Two strictly correlated electrons in a dot of 7 squares

In the continuous plane, the density ρ is constant on unit squares, listed with their lowest corners: A (0,0) 0.1, B (1,0) 0.1, C (0,1) 0.2, D (1,1) 0.25, E (2,1) 0.2, F (0,2) 0.25, G (1,2) 0.9. Pairs at distance d repel with w = 1/√(d² + 1). V is the least mean repulsion of any plan, a joint distribution of the 2 positions with density ρ.

Bounds on V are rounded outwards (lower ones down, upper ones up), and the constant κ is rounded up. Gaps come from the printed numbers.

With ∫rρ = (2.65, 3.95) and ∫r²ρ ≈ 13.233, the mean d² of a pair is at most about 2(13.233 − 22.625/2) = 3.841, which would need a fixed centre of mass. As w is falling and convex in d², V ≥ 0.454.

A plan on cell centres becomes a continuous one, with the same distances, when all particles slide together across their cells. This one gives V ≤ 0.583:
probability | cells | d² | repulsion, rounded
0.1 | AG | 5 | 0.408
0.1 | BG | 4 | 0.447
0.2 | CG | 2 | 0.577
0.25 | DG | 1 | 0.707
0.1 | EF | 5 | 0.408
0.1 | EG | 2 | 0.577
0.15 | FG | 1 | 0.707

For a lower bound, take any plan and round each coordinate up or down at random, independently and without bias, to a mesh of spacing h. That adds a variance of h²/6 on average, so if w″ ≤ κ the repulsion rises by at most κh²/6 for each pair and axis, or κh²/3 in all. Here w″ peaks at d² = 1.5, and κ = 0.203 suffices. Whatever the plan, each cell's weight goes equally to its corners, giving node occupations m. So for any potential u on the nodes, the rounded plan costs at least the mesh bound, Σmu + min(repulsion − Σu), minimized over all their configurations. For h = 1, with an optimal u rounded:
y = 0, x = 0, 1, 2: m = 0.025, 0.05, 0.025; u = 0, 0.074, 0.035
y = 1, x = 0, 1, 2, 3: m = 0.075, 0.1625, 0.1375, 0.05; u = 0.075, 0.205, 0.166, 0.035
y = 2, x = 0, 1, 2, 3: m = 0.1125, 0.4, 0.3375, 0.05; u = 0.114, 0.374, 0.334, 0.074
y = 3, x = 0, 1, 2: m = 0.0625, 0.2875, 0.225; u = 0.075, 0.243, 0.204
Rounded down, Σmu is 0.4673 and the minimum is −0.0009, with particles at (1, 2) and (2, 2).

Finer meshes, with upper bounds from sliding plans across cells of side h (the best of which stands for V in gap/V), give
h | nodes | mesh bound | κh²/3, rounded up | V ≥ | V ≤ | gap/V | time
1 | 14 | 0.466 | 0.068 | 0.398 | 0.583 | 36% | <0.01 s
1/2 | 41 | 0.495 | 0.017 | 0.478 | 0.524 | 9.1% | 0.01 s
1/3 | 82 | 0.5016 | 0.0076 | 0.4940 | 0.5147 | 4.1% | 0.02 s
1/4 | 137 | 0.5032 | 0.0043 | 0.4989 | 0.5111 | 2.4% | 0.03 s
1/6 | 289 | 0.5050 | 0.0019 | 0.5031 | 0.5087 | 1.1% | 0.09 s
1/8 | 497 | 0.5056 | 0.0011 | 0.5045 | 0.5078 | 0.65% | 0.3 s

Averages over the finest plan (uncertified):
one electron in | its partner's position | distance
A, around (0.5, 0.5) | (1.5, 2.4) | 2.1
B, around (1.5, 0.5) | (1.3, 2.5) | 2.0
C, around (0.5, 1.5) | (1.8, 2.6) | 1.7
D, around (1.5, 1.5) | (1.2, 2.9) | 1.5
E, around (2.5, 1.5) | (1.0, 2.3) | 1.7
F, around (0.5, 2.5) | (1.9, 2.0) | 1.6
G, around (1.5, 2.5) | (1.1, 1.4) | 1.7